Does a sum of classical squares stay positive?

(a) On the line, with [x, p] = i, let H be the Weyl-ordered operator with the symbol h = (4x² + p² − 1)² + (1/2)(x² − 1)². Prove or refute the claim H ≥ 0, and enclose E₀, the infimum of ⟨H⟩.
(b) As in (a), with h = (4x² + p² − 1)² + (x² − 1)².
(c) As in (a), with h = (4x² + p² − 1)² + 4(x² − 1)².

Bounds are rounded outwards (lower ones down, upper ones up). Gaps and percentages come from the rounded numbers as printed.

(a) Expanded, h = 33x⁴/2 + 8x²p² + p⁴ − 9x² − 2p² + 3/2. Weyl ordering turns x²p² into px²p − 1/2. So H = p⁴ + 8px²p − 2p² + (33/2)x⁴ − 9x² − 5/2.

H is real, so take ψ real. Products are reduced by parts: ∫fψψ′ = −½∫f′ψ², ∫fψ′ψ″ = −½∫f′ψ′² and ∫fψψ″ = ∫(½f″ψ² − fψ′²).

The squares
  ‖ψ″ − 4x²ψ + 2ψ‖² = ⟨p⁴ + 8px²p − 4p² + 16x⁴ − 16x² − 4⟩
  (1/2)‖x²ψ‖² = ⟨(1/2)x⁴⟩
  2‖ψ′ + (11/6)xψ‖² = ⟨2p² + (121/18)x² − 11/3⟩
  (5/18)‖xψ‖² = ⟨(5/18)x²⟩
add up to ⟨H − 31/6⟩, so E₀ ≥ 31/6 > 5.1666.

The state e^(−x²) has ⟨p⁴⟩ = 3, ⟨px²p⟩ = 3/4, ⟨p²⟩ = 1, ⟨x⁴⟩ = 3/16 and ⟨x²⟩ = 1/4, so E₀ ≤ 3 + 6 − 2 + 99/32 − 9/4 − 5/2 = 171/32 < 5.3438.

So 5.1666 ≤ E₀ ≤ 5.3438, a gap of 3.3% of |E₀|. Numerically (uncertified) E₀ ≈ 5.34357. On the same scale the lower bound misses it by 3.3%, and the upper by 0.0043%. The claim holds here. It can fail: the symbol x²p² gives px²p − 1/2, whose infimum is −1/4.

(b) Expanded, h = 17x⁴ + 8x²p² + p⁴ − 10x² − 2p² + 2. So H = p⁴ + 8px²p − 2p² + 17x⁴ − 10x² − 2.

The squares
  ‖ψ″ − 4x²ψ + 2ψ‖² = ⟨p⁴ + 8px²p − 4p² + 16x⁴ − 16x² − 4⟩
  ‖x²ψ − (1/4)ψ‖² = ⟨x⁴ − (1/2)x² + 1/16⟩
  2‖ψ′ + (7/4)xψ‖² = ⟨2p² + (49/8)x² − 7/2⟩
  (3/8)‖xψ‖² = ⟨(3/8)x²⟩
add up to ⟨H − 87/16⟩, so E₀ ≥ 87/16 = 5.4375.

The state e^(−x²) has ⟨p⁴⟩ = 3, ⟨px²p⟩ = 3/4, ⟨p²⟩ = 1, ⟨x⁴⟩ = 3/16 and ⟨x²⟩ = 1/4, so E₀ ≤ 3 + 6 − 2 + 51/16 − 5/2 − 2 = 91/16 = 5.6875.

So 5.4375 ≤ E₀ ≤ 5.6875, a gap of 4.4% of |E₀|. Numerically (uncertified) E₀ ≈ 5.68678. On the same scale the lower bound misses it by 4.4%, and the upper by 0.013%. The claim holds here.

(c) Expanded, h = 20x⁴ + 8x²p² + p⁴ − 16x² − 2p² + 5. So H = p⁴ + 8px²p − 2p² + 20x⁴ − 16x² + 1.

The squares
  ‖ψ″ − 4x²ψ + (11/5)ψ‖² = ⟨p⁴ + 8px²p − (22/5)p² + 16x⁴ − (88/5)x² − 79/25⟩
  4‖x²ψ − (7/20)ψ‖² = ⟨4x⁴ − (14/5)x² + 49/100⟩
  (12/5)‖ψ′ + (4/3)xψ‖² = ⟨(12/5)p² + (64/15)x² − 16/5⟩
  (2/15)‖xψ‖² = ⟨(2/15)x²⟩
add up to ⟨H − 687/100⟩, so E₀ ≥ 687/100 = 6.87.

Mixing xψ′ into the squares does better:
  ‖ψ″ + (447/100)x²ψ + (411/100)xψ′ + (189/100)ψ‖² = ⟨p⁴ + (79521/10000)px²p − (789/100)p² + (199809/10000)x⁴ − (76437/2000)x² + 23721/5000⟩
  (191/10000)‖x²ψ + (283/191)xψ′ − (183/191)ψ‖² = ⟨(80089/1910000)px²p + (191/10000)x⁴ − (243/2000)x² + 42639/955000⟩
  (57/9550)‖xψ′ + (367/114)ψ‖² = ⟨(57/9550)px²p + 92851/2177400⟩
  (589/100)‖ψ′ + (37/19)xψ‖² = ⟨(589/100)p² + (42439/1900)x² − 1147/100⟩
  (7/1900)‖xψ‖² = ⟨(7/1900)x²⟩
These add up to ⟨H − 87079/11400⟩, so E₀ ≥ 87079/11400 > 7.638.

The state e^(−x²) has ⟨p⁴⟩ = 3, ⟨px²p⟩ = 3/4, ⟨p²⟩ = 1, ⟨x⁴⟩ = 3/16 and ⟨x²⟩ = 1/4, so E₀ ≤ 3 + 6 − 2 + 15/4 − 4 + 1 = 31/4 = 7.75.

So 7.638 ≤ E₀ ≤ 7.750, a gap of 1.4% of |E₀|. Numerically (uncertified) E₀ ≈ 7.7385. On the same scale the lower bounds 6.870 and 7.638 miss it by 11% and 1.3%, and the upper by 0.15%. The claim holds here.